Effective mass along ∇x from the ground state's density, in a hexagonal lattice with space group P3̄m1

In the infinite continuum, H = −∇² + (∇²√ρ)/√ρ has ground state √ρ, where

ρ = 1 + 0.25 C₁ + 0.2 C₂
C₁ = cos z
C₂ = cos(x − z) + cos(y + z) + cos(x − y + z)

The coordinates are the phases of the reciprocal basis vectors, in which ∇² = ∂x² + ∂x∂y + ∂y² + 0.25∂z². For small k along ∇x the lowest band is φ|k|². Bound φ = m/m*, which is also a mean-field condensate's superfluid fraction at this density.

Bounds are rounded outwards (lower ones down, upper ones up). Percentages come from the printed numbers.

For periodic u, the state √ρ exp(iκ(x + u)) has energy κ²J, where J = ⟨ρ|∇(x + u)|²⟩ is a mean over the cell. The best u is exact to order κ², so φ = min J. Term by term, 0.15 ≤ ρ ≤ 1.85, so φ ≥ 0.15. By Cauchy–Schwarz, any conserved current also gives a lower bound. A uniform one gives φ ≥ 1/⟨1/ρ⟩ ≥ 0.88. At fixed x, ρ averages to 1, so no u(x) improves on φ ≤ 1.

Any u has a residual r = ∇·ρ∇(x + u), and correcting it would lower J by exactly ⟨r (−∇·ρ∇)⁻¹ r⟩. Replacing ρ there by its extremes puts the minimum between J − R/0.15 and J − R/1.85, where R = ⟨r (−∇²)⁻¹ r⟩. These eleven waves are needed, with −∇²f = tf:

wave | t | mean square
f₁ = sin(x − z) | 1.25 | 1/2
f₂ = sin(y + z) + sin(x − y + z) | 1.25 | 1
f₃ = sin x | 1 | 1/2
f₄ = sin y + sin(x − y) | 1 | 1
f₅ = sin(x + 2z) | 2 | 1/2
f₆ = sin(x − 2z) | 2 | 1/2
f₇ = sin(y + 2z) + sin(x − y + 2z) | 2 | 1
f₈ = sin(y − 2z) + sin(x − y − 2z) | 2 | 1
f₉ = sin(2x − y) + sin(x + y) | 3 | 1
f₁₀ = sin(2x − 2z) | 5 | 1/2
f₁₁ = sin(2y + 2z) + sin(2x − 2y + 2z) | 5 | 1

∇x·∇C₁ = 0 and ∇x·∇C₂ = −f₁ − 0.5 f₂. So u = 0 has r = −0.2 f₁ − 0.1 f₂ and R = 0.2²×(1/2)/1.25 + 0.1²×1/1.25 ≈ 0.02400, giving 0.840 ≤ φ ≤ 0.988, which gains nothing from below. Next vary u in f₁ and f₂.

−∇·(C₁∇f₁) = (1/2) f₃ + (3/4) f₆
−∇·(C₂∇f₁) = (1/2) f₈ + (3/4) f₉ + (5/4) f₁₀
−∇·(C₁∇f₂) = (1/2) f₄ + (3/4) f₇
−∇·(C₂∇f₂) = f₅ − (1/2) f₈ + (3/4) f₉ + (5/4) f₁₁

With coefficients c₁ and c₂, J = 1 + 0.2 c₁ + 0.2 c₂ + 0.625 c₁² + 1.25 c₂². Near its minimum, u = −0.16 f₁ − 0.08 f₂ has J ≈ 0.97600 and
r = 0.02 f₃ + 0.01 f₄ + 0.016 f₅ + 0.03 f₆ + 0.015 f₇ + 0.008 f₈ + 0.036 f₉ + 0.04 f₁₀ + 0.02 f₁₁.
Then R ≈ 0.00141 (its largest parts being 31% from f₉, 16% from f₆ and 14% from f₃), so 0.9666 ≤ φ ≤ 0.9753. The best u has the symmetry of ∇x·∇ρ, and all such waves up to a cutoff give:

symmetrized waves in u | J ≤ | φ ≥ | φ ≤ | width/(1 − φ) | time
8 with t ≤ 1.25 | 0.9757 | 0.9680 | 0.9751 | 28% | 2 ms
21 with t ≤ 3.25 | 0.9747 | 0.9725 | 0.9746 | 8.2% | 1 ms
47 with t ≤ 6.25 | 0.97434 | 0.97404 | 0.97431 | 1.0% | 1 ms
107 with t ≤ 11 | 0.974275 | 0.974224 | 0.974271 | 0.18% | 2 ms
240 with t ≤ 19.25 | 0.9742631 | 0.9742604 | 0.9742629 | 0.0097% | 4 ms
529 with t ≤ 33.25 | 0.97426232 | 0.97426221 | 0.97426231 | 0.00039% | 16 ms

So 1.02641761 ≤ m*/m ≤ 1.02641773. Second order in ρ − 1 gives 1 − 0.02400, which is provably too high, by about 6.8% of 1 − φ. Along ∇z, φ lies in [0.9541, 0.9542], so that direction is heavier.

Changing the modulation gives:

ρ | second order | certified φ
1 + 0.125 C₁ + 0.1 C₂ | 0.9940 | [0.9939, 0.9940]
1 + 0.2 C₂ | 0.9760 | [0.9751, 0.9752]
1 + 0.25 C₁ | 1 | 1